Building a superpotential for a sum of two powers in two dimensions, one function at a time

In the continuum in two dimensions, H = −∇² + V(r) (ħ = 1, mass ½), with V(r) = r² − 1/r^(3/2). Bound the lowest level E with m = 0 and with |m| = 1 by factorizing H. Errors are relative to the kinetic energy.

Bounds are rounded outwards (lower ones down, upper ones up). Errors come from the printed numbers, unless stated otherwise.

For m = 0 and any φ(r), let A = d/dr − 1/(2r) + φ. On reduced radial functions H = A†A + L, where L = V + φ′ + φ/r − φ², so E ≥ inf L (Barta), as A†A ≥ 0. If the solution of Au = 0 has a finite norm and energy, it gives the upper bound ⟨L⟩. Maximizing inf L is a convex problem. Of 34 candidate terms, each step adds the one that does best and can be rounded and proved in interval arithmetic, with near ties going to the shorter formula. A few of the others, picked by rank, are compared with it, using unrounded and uncertified optima. The tables give each step's bounds, L at a few radii, and the time to round and prove the lower bound. Errors are measured from the middle of the node count's interval.

1. Alone, 1/√r leaves an error of 130%. With φ = 3/√r, L = 0.5/r^(3/2) − 9/r + r² ≥ −432, tightest at r ≈ 0.0070. Here u = √r exp(−6√r).
2. Adding a constant removes 94% of the error. That gain would be 94% as large with r/√(0.0004 + r²), 71% with r e^(−400r²) and under 1% with r. With φ = 2/√r + 6, L = 2/r − 24/√r − 36 + r² ≥ −108, tightest at r ≈ 0.028. Here u = √r exp(−4√r − 6r).
3. Adding 1/(0.05 + r) removes 90% of the error. That gain would be 94% as large with e^(−20r), 38% with 1/r^(3/4) and 4.4% with r. With φ = 2/√r + 7 − 0.117/(0.05 + r), L = 3/r − 28/√r − 49 + r² − 0.117/(r(0.05 + r)) + 0.468/(√r (0.05 + r)) + 1.638/(0.05 + r) + 0.103311/(0.05 + r)² ≥ −90.4, tightest at r ≈ 0.072.
4. Adding r/(0.01 + r²) removes 39% of the error. That gain would be 348% as large with 1/r (which couldn't be rounded and proved). With φ = 2/√r + 7.8 − 0.1626/(0.05 + r) − 0.086r/(0.01 + r²), φ′ = −1/r^(3/2) + 65.04/(1 + 20r)² + 8.6(1 + 10r)(10r − 1)/(1 + 100r²)² and L ≥ −89.6, tightest at r ≈ 0.0058, 0.053 and 0.24.

A validated node count gives −88.33996 < E < −88.33995, with a kinetic energy near 265.
step | lower | error | upper | error | L(0.003) | L(0.022) | L(0.061) | L(0.13) | L(0.3) | time
1 | −432 | 130% | −71 | 6.5% | 43 | −256 | −114 | −59 | −27 | 7 ms
2 | −108 | 7.4% | −88.02 | 0.12% | 192 | −107 | −100 | −87 | −73 | 10 ms
3 | −90.4 | 0.78% | −88.328 | 0.0045% | −67.2 | −88.8 | −90.3 | −89.1 | −83.2 | 30 ms
4 | −89.6 | 0.48% | −88.3359 | 0.0015% | −81.1 | −87.5 | −89.5 | −89.0 | −89.4 | 0.1 s

Refitting without one term multiplies the final unrounded error by ∞ (1/√r), 13 (a constant), 4.6 (1/(0.05 + r)) and 1.6 (r/(0.01 + r²)).

For |m| = 1, L = V + φ′ + 3φ/r − φ².

1. Alone, 1/√r leaves an error of 57%. Using 1/r^(3/4) instead would make it 1.2 times as large, and using 1/r instead would make it 1.5 times as large. With φ = 1.3/√r, L = 2.25/r^(3/2) − 1.69/r + r² ≥ 1.55, tightest at r ≈ 0.96. Here u = r^(3/2) exp(−2.6√r).
2. Adding r removes 98% of the error. That gain would be 96% as large with r/√(25 + r²). With φ = 0.415/√r + 0.945r, L = 0.0375/r^(3/2) − 0.172225/r + 3.78 − 0.78435√r + 0.106975r² ≥ 2.959, tightest at r ≈ 1.3. Here u = r^(3/2) exp(−0.83√r − 0.4725r²).
3. Adding r/√(1 + r²) removes 94% of the error. That gain would be 99% as large with r e^(−0.5r). With φ = 0.4204/√r + 0.991r − 0.0768r/√(1 + r²), L = 0.051/r^(3/2) − 0.17673616/r + 3.964 − 0.8332328√r + 0.017919r² − 0.3072/√(1 + r²) + 0.06457344√r/√(1 + r²) + 0.1522176r²/√(1 + r²) − 0.00589824r²/(1 + r²) + 0.0768r²/(1 + r²)^(3/2) ≥ 2.9825, tightest at r ≈ 0.59 and 1.5.

A validated node count gives 2.98387661 < E < 2.98387662, with a kinetic energy near 2.50.
step | lower | error | upper | error | L(0.2) | L(0.7) | L(1.1) | L(1.7) | L(3) | time
1 | 1.55 | 57% | 11.26 | 331% | 16.75 | 1.92 | 1.62 | 2.91 | 8.87 | 8 ms
2 | 2.959 | 1.0% | 2.98406 | 0.0073% | 2.992 | 2.994 | 2.963 | 2.982 | 3.334 | 20 ms
3 | 2.9825 | 0.055% | 2.9838784 | 0.000071% | 3.0143 | 2.9827 | 2.9832 | 2.9830 | 3.0210 | 50 ms

At step 3 the dual optimum (uncertified), the lowest-energy distribution that these terms can't rule out, puts probabilities 0.37 and 0.63 at r ≈ 0.584 and 1.55. Its ⟨r⟩ ≈ 1.19 and ⟨V⟩ ≈ 0.484 compare with the true 1.19 and 0.486.

These factorizations alone put the excitation energy between 91.3 and 92.6.